Proving the ground-state spin of a seven-site cluster with 10 bonds as a hopping varies

The seven sites have one orbital each, and the 10 bonds are 1–2–…–7, 1–6, 2–6, 3–5 and 3–7. The Hamiltonian is H = −t Σ hᵢⱼ + U Σ nᵢ↑nᵢ↓, where hᵢⱼ = Σσ (c†ᵢσ cⱼσ + h.c.) hops along a bond. Here t = 1 and U = 12, so energies are in units of t.

Let H(λ) be this Hamiltonian with the hopping on 2–6 multiplied by λ. E(S) is the finite model's lowest energy with six electrons and total spin S. Which spin is lowest at each point of 0.8 ≤ λ ≤ 2?

Lower bounds are rounded down, intervals where the spin is proved are rounded inwards, and those that contain a crossing outwards. Percentages come from the printed intervals.

Values on a grid prove nothing in between, but each E is a minimum of functions linear in λ, and so is concave. It therefore lies above the chord through any two lower bounds, between their points, and below the straight line ⟨H(λ)⟩ of any one trial state, whose slope is that state's hopping energy on the scaled bonds per unit λ. The lower bounds below come from verified Cholesky factorizations (the numbers of multiplets are 490 for S = 0 and 588 for S = 1; 0.7 s in all), and the lines from the lowest state at each point, rounded upwards.

λ | E(0) ≥ | line above E(0) | E(1) ≥ | line above E(1) | other spins ≥
0.8 | −4.1046 | −3.7978 − 0.3833λ | −4.1328 | −3.8208 − 0.3898λ | −3.4917
1.2 | −4.3086 | −3.5379 − 0.6422λ | −4.3204 | −3.6581 − 0.5518λ | −3.6631
1.3 | −4.3761 | −3.4575 − 0.7064λ | −4.3777 | −3.6043 − 0.5948λ | −3.7274
1.32 | −4.3903 | −3.4413 − 0.7188λ | −4.3897 | −3.5929 − 0.6035λ | −3.7411
1.5 | −4.5292 | −3.2973 − 0.8211λ | −4.5053 | −3.4829 − 0.6815λ | −3.8739
2 | −4.9927 | −2.9676 − 1.0125λ | −4.8994 | −3.1124 − 0.8934λ | −4.3057

The lines above E(0) from λ = 1.5 and 2 meet at λ ≈ 1.72257, at a height of −4.7117. The nearest rival chord, under E(1), is at −4.6807 there and clears both ends too, so S = 0 on that whole interval. Between λ = 1.5 and 1.32, the chord under E(1) minus the line −3.2973 − 0.8211λ above E(0) goes from 0.02365 to −0.008548, which gives S = 0 from 1.5 down to 1.368. The points were chosen one at a time, each near the middle of a long stretch that was still open. Using every interval's chords and the lines from its two ends, they decide this much:

point added | proved | share of the range left open
0.8 and 2 | S = 1 on (0.8, 0.88); S = 0 on (1.76, 2) | 73%
1.5 | S = 1 on (0.8, 0.92); S = 0 on (1.42, 2) | 42%
1.2 | S = 1 on (0.8, 1.26); S = 0 on (1.39, 2) | 11%
1.3 | S = 1 on (0.8, 1.308); S = 0 on (1.328, 2) | 1.7%
1.32 | S = 1 on (0.8, 1.3126); S = 0 on (1.3165, 2) | 0.33%

The triplet and the singlet cross somewhere in 1.3126 ≤ λ ≤ 1.3165. At λ = 1.32 their lines' slopes are −0.6035 and −0.7188, so raising λ favours the singlet.